A bulk donor with spin–orbit coupling along one axis, in a Zeeman field

In effective atomic units, H = ½p² + 1.5σ_yp_z − σ_z − 1/r, with Pauli matrices σ. Enclose E, the second level with L_z = m = 0 and even parity under z → −z combined with σ_z, in the 3D continuum.

Bounds, including intermediate ones, are rounded outwards (lower ones down, upper ones up). Gaps and percentages come from the printed numbers.

Without the attraction, H₀ has the lowest band ½p² − √((1.5p_z)² + 1²). At its minimum the spin makes an angle with the field whose cosine is 4/9, and the energy is E₀ = −1.5²/2 − 1²/4.5 = −97/72.

Giving 0.13p² to the attraction puts its second level in this sector, n = 2, at −0.125/0.26. Then the band of H₀ − 0.13p² starts at −1.5²/1.48 − 0.74·1²/4.5 ≥ −1.6848. Together, E ≥ −2.1656.

To prove E ≥ ε, show that H − ε has at most one negative eigenvalue. For a share t of the kinetic energy, write H − ε = [t(p² + λ²)/2 − 1/r] + W. The bracket is diagonal in the Sturmians, which are Coulomb functions with the common exponent λ and ⟨1/r⟩ = 1. Its entries are tλn − 1, with n = radial nodes + ℓ + 1, so only the first few are negative. If W ≥ 0, then W ≥ WP(PWP)⁻¹PW for any projector P (Aronszajn), and with P on a few Sturmians that leaves a finite matrix.

Now P takes all Sturmians with n ≤ N. The upper bound is Rayleigh–Ritz's in the same shells, with its own λ, and both are checked in interval arithmetic.
N | functions | λ | t | lower | upper | gap/binding | seconds, given λ
2 | 3 | 1.5 | 0.25 | −1.95 | −1.12 | 4.9 | 0.009
3 | 6 | 1.7 | 0.17 | −1.79 | −1.26 | 3.1 | 0.009
5 | 15 | 1.5 | 0.131 | −1.64 | −1.40 | 1.4 | 0.01
7 | 28 | 1.5 | 0.103 | −1.576 | −1.472 | 0.61 | 0.01
10 | 55 | 1.5 | 0.086 | −1.535 | −1.506 | 0.17 | 0.01
14 | 105 | 1.5 | 0.08 | −1.5195 | −1.5164 | 0.018 | 0.02
20 | 210 | 1.5 | 0.08 | −1.517812 | −1.517751 | 3.6e-4 | 0.04
28 | 406 | 1.5 | 0.08 | −1.517782943 | −1.51778272 | 1.3e-6 | 0.2
35 | 630 | 1.5 | 0.08 | −1.5177828450 | −1.5177828434 | 9.4e-9 | 0.5
The binding energy obeys 0.1705606211 ≤ E₀ − E ≤ 0.1705606228, and relative gaps use its lower end. The earlier lower bound falls short of the best upper one by 380% (shared kinetic energy).

Keeping only the lowest angular momenta, at N = 20 and the same λ, with t searched afresh:
max ℓ | its weight in ψ at N = 35 (uncertified) | lower | upper
0 | 0.2441 | −2.00 | −1.12
1 | 0.0508 | −1.79 | −1.23
2 | 0.1683 | −1.71 | −1.33
3 | 0.0765 | −1.64 | −1.40
4 | 0.1734 | −1.609 | −1.449

The best Ritz function's moments (uncertified) are ⟨1/r⟩ ≈ 0.351, ⟨r⟩ ≈ 3.78, ⟨σ_yp_z⟩ ≈ −1.09 and ⟨σ_z⟩ ≈ 0.524.

Other levels, bounded the same way:
sector | level | lower | upper | level − E ≥ | ≤
m = 0, odd parity | 1 | −1.78376 | −1.78375 | −0.26598 | −0.26596
m = 1, even parity | 1 | −1.48027 | −1.48026 | 0.03751 | 0.03753
m = 1, odd parity | 1 | −1.47648 | −1.47647 | 0.04130 | 0.04132
m = 0, even parity | 1 | −1.98301 | −1.98300 | −0.46523 | −0.46521

Varying a factor on the coupling:
factor | E₀ | binding at least | at most
0.3 | −1 | 0.13275 | 0.13277
0.7 | −1.005 | 0.20319 | 0.20320
1 | −97/72 | 0.17056 | 0.17057
1.4 | −2.318 | 0.1348 | 0.1363
So the binding energy isn't monotonic in it.